Quantum Max Cut on a graph with 5 vertices and 7 edges

On 5 qubits, hᵢⱼ = (1 − SWAPᵢⱼ)/2 projects on a singlet. Bound the top eigenvalue λ of Σ hᵢⱼ over the 7 edges 1–2, 1–4, 2–3, 2–4, 2–5, 3–4, 4–5.

Bounds are rounded outwards (lower ones down, upper ones up). Percentages come from the printed bounds, and the share of λ that the matching achieves is rounded down.

Any state's score bounds λ from below. A maximum cut, {1,3,5} | {2,4}, misses 2–4, and scores 6/2 as a product state. Singlets on the matching 2–5, 3–4 leave 1/4 on the other edges, and score 2 + 5/4 = 3.25.

From above, a star of d edges has Σh ≤ (d+1)/2, so the positive parts of 2⟨h⟩ − 1 form a fractional matching. Its dual, yᵢ + yⱼ ≥ 1 with y = 1 on {2,4} (0 elsewhere), gives λ ≤ (7 + 2)/2 = 4.5.

Squares of Hermitian operators are nonnegative, and expand by h² = h and {hᵢⱼ, hᵢₖ} = (hᵢⱼ + hᵢₖ − hⱼₖ)/2. Images are under the 12 symmetries generated by (3 5), (2 4) and (1 3).
  (2 − (h₁₂ + h₂₃ + h₂₄ + h₂₅))² = 4 − 1.5(h₁₂ + h₂₃ + h₂₄ + h₂₅) − 0.5(h₁₃ + h₁₄ + h₁₅ + h₃₄ + h₃₅ + h₄₅), weight 1, 2 images
The weighted sum is ≥ 0, with constant 2×4 = 8. Dropping non-edges, each coefficient of −h should reach 2:
  1–2, 1–4, 2–3, 2–5, 3–4, 4–5: 1.5 + 0.5 = 2
  2–4: 2×1.5 = 3
So λ ≤ 8/2 = 4.

An eigenstate of total spin 1/2 attains this, so λ = 4 exactly, and the stars are 13% off. At level k of a hierarchy, a semidefinite program finds the best sum of squares of degree-k polynomials in Paulis or swaps:
  Pauli level 1 (3 moments): λ ≤ 5.5001, 38% off
  swap level 1 (6 moments): λ ≤ 4.00001, <0.001% off

Total spin 5/2 scores 0. For each lower total spin S, the top eigenvalue, and its bound from swap level 1 with ⟨hS²⟩ = S(S+1)⟨h⟩ imposed:
  S = 3/2, irrep [4,1], dimension 5 − 1 = 4: 2.5; bound 2.501
  S = 1/2, irrep [3,2], dimension 10 − 5 = 5: 4; bound 4.001
Only S = 1/2 has a bound reaching λ.

By the printed squares alone, the matching achieves 3.25/4 ≥ 81.2% of λ.